Rotational levels of ²⁷Al¹²C⁺ up to J = 80

For the ³Σ⁻ state of ²⁷Al¹²C⁺, with electron spin ignored, let ρ = r/(1.969 Å) > 0 be the scaled bond length and z = 1 − 1/ρ. At rotational quantum number J, in cm⁻¹,

H_J = 0.5235(−d²/dρ² + J(J + 1)/ρ²) + V, V = 139300z² − 324000z³ − 130000z⁴ + 277000z⁵ + 3600000z⁶.

The constant B = 0.5235 belongs to the reduced mass 8.3059 u. V was fitted to B3LYP/def2-TZVPP energies from 1.75 to 2.41 Å (rms error 2 cm⁻¹ about its unrounded minimum) and made to keep a single well outside that range; the rounded numbers define H_J.

Bound the lowest eigenvalue E(J) for J ≤ 80, and the rotational constant B₀ = 0.5235⟨1/ρ²⟩ of the J = 0 state. All claims are about this model, not about experiment.

Bounds, including the coefficients of linear ones, the range of B₀'s percentage change and any figure marked "at least", are rounded outwards (lower ones down, upper ones up). Gaps and percentages come from the printed numbers.

By Sturm's theorem V ≥ 67090(z − 0.00112)² − 0.17 for all z < 1. The right side is Kratzer's potential, 67090/ρ² − 134029.7/ρ + 66939.63. Its 1/ρ² term joins the centrifugal one, leaving a Coulomb problem at any J. With g = 67090/0.5235 = 128156.638 and n = ½ + √(g + (J + ½)²),

E(J) ≥ 67090·0.99888²·(1 − g/n²) − 0.17.

At J = 0, n = 358.490067 and E ≥ 186.5; at J = 80, n = 367.428996 and E ≥ 3395.0. The curve 65000(z + 0.003)² − 2, also under V and with its own g = 124164.279, gives a lower bound β on the next level when n is raised by 1.

Trial functions ρ^p exp(−bρ) have rational moments. For J = 0 take p = 509.75 and b = 507, so that (1019.5 − k)⟨zᵏ⁺¹⟩ = (5.5 − 2k)⟨zᵏ⟩ + k⟨zᵏ⁻¹⟩ and ⟨z⟩ = 0.00539, ⟨z²⟩ = 0.0010004, ⟨z³⟩ = 1.21×10⁻⁵, ⟨z⁴⟩ = 2.95×10⁻⁶, ⟨z⁵⟩ = 4.03×10⁻⁸ and ⟨z⁶⟩ = 1.43×10⁻⁸. The kinetic energy is 0.5235·507²/1018.5 = 132.12 and ⟨V⟩ = 139.35 − 3.91 − 0.38 + 0.01 + 0.05. The sum ε, rounded up below, is an upper bound, and with the variance σ² Temple's lower bound is ε − σ²/(β − ε).

J | Kratzer's bound | p | b | ε | σ² | β | Temple's bound
0 | 186.5 | 509.75 | 507 | 267.3 | 584 | 551.3 | 265.1
20 | 404.3 | 507.6 | 504 | 484.6 | 586 | 768.9 | 482.5
40 | 1028.8 | 499.9 | 494 | 1111.9 | 602 | 1392.9 | 1109.7
60 | 2037.4 | 486.8 | 477 | 2136.9 | 626 | 2400.1 | 2134.4
80 | 3395.0 | 465.2 | 450 | 3538.0 | 670 | 3754.1 | 3534.8

At J = 80 the gap between the bounds, relative to the rotational energy 3271, is 4.4% with Kratzer's curve (200 ms) and 0.098% with Temple's (60 ms, given β). Mixing in the powers ρ^(p−2) to ρ^(p+2) gives [3537.408, 3537.427], or 0.00058% (3 ms, given β, p and b), and with ρ^(p−4) to ρ^(p+4) the gap is 3.4×10⁻⁶% (6 ms). Those nine functions give 266.873797 ≤ E(0) ≤ 266.873833, 484.227820 ≤ E(20) ≤ 484.227859, 1111.496511 ≤ E(40) ≤ 1111.496556, 2136.396776 ≤ E(60) ≤ 2136.396838 and 3537.42496 ≤ E(80) ≤ 3537.42507.

H_J is linear in λ = J(J + 1), so E is a minimum of linear functions and concave in λ. It lies above the chord from λ = 0 to 6480, and below the line given by the J = 0 trial function, whose ⟨1/ρ²⟩ is 1014²/(1019.5·1018.5). For all 81 values of J at once,

266.873 + 0.504714λ ≤ E(J) ≤ 267.3 + 0.518376λ.

At J = 40 (λ = 1640) this reads 1094.60396 ≤ E ≤ 1117.43664. The chord loses 17 there, against 83 for Kratzer's curve.

B₀ is the slope at λ = 0, so it lies between the slopes of the chords on either side. The operator is just as well defined for the unphysical λ = ±¼. Thirteen functions give E ≥ 266.74423971 at λ = −¼, E ≤ 266.87383009 at 0 and E ≥ 267.00342006 at ¼, so 0.5183598 ≤ B₀ ≤ 0.5183616. Zero-point motion thus changes the rotational constant of ²⁷Al¹²C⁺ by −0.9819% to −0.9815%. Dunham's first-order estimate, with ω = 2√(0.5235·139300) and a₁ = −324000/139300 − 2, is B + 3B²(1 + a₁)/ω = 0.5184371, too high by at least 7.5×10⁻⁵.

Concavity also makes the rigid rotor E(0) + B₀λ an upper bound. Its certified excess, beside the usual centrifugal estimate (0.5235²/139300)λ², is:

J | excess | estimate
20 | [0.35705, 0.35789] | 0.3470
40 | [5.4873, 5.4904] | 5.291
60 | [27.6738, 27.6806] | 26.35
80 | [88.420, 88.433] | 82.61

At J = 80 the estimate is too low by at least 5.8.

Gaps and ratios use the printed bounds unless stated. Intermediate decimals and uncertified values are each rounded from full precision.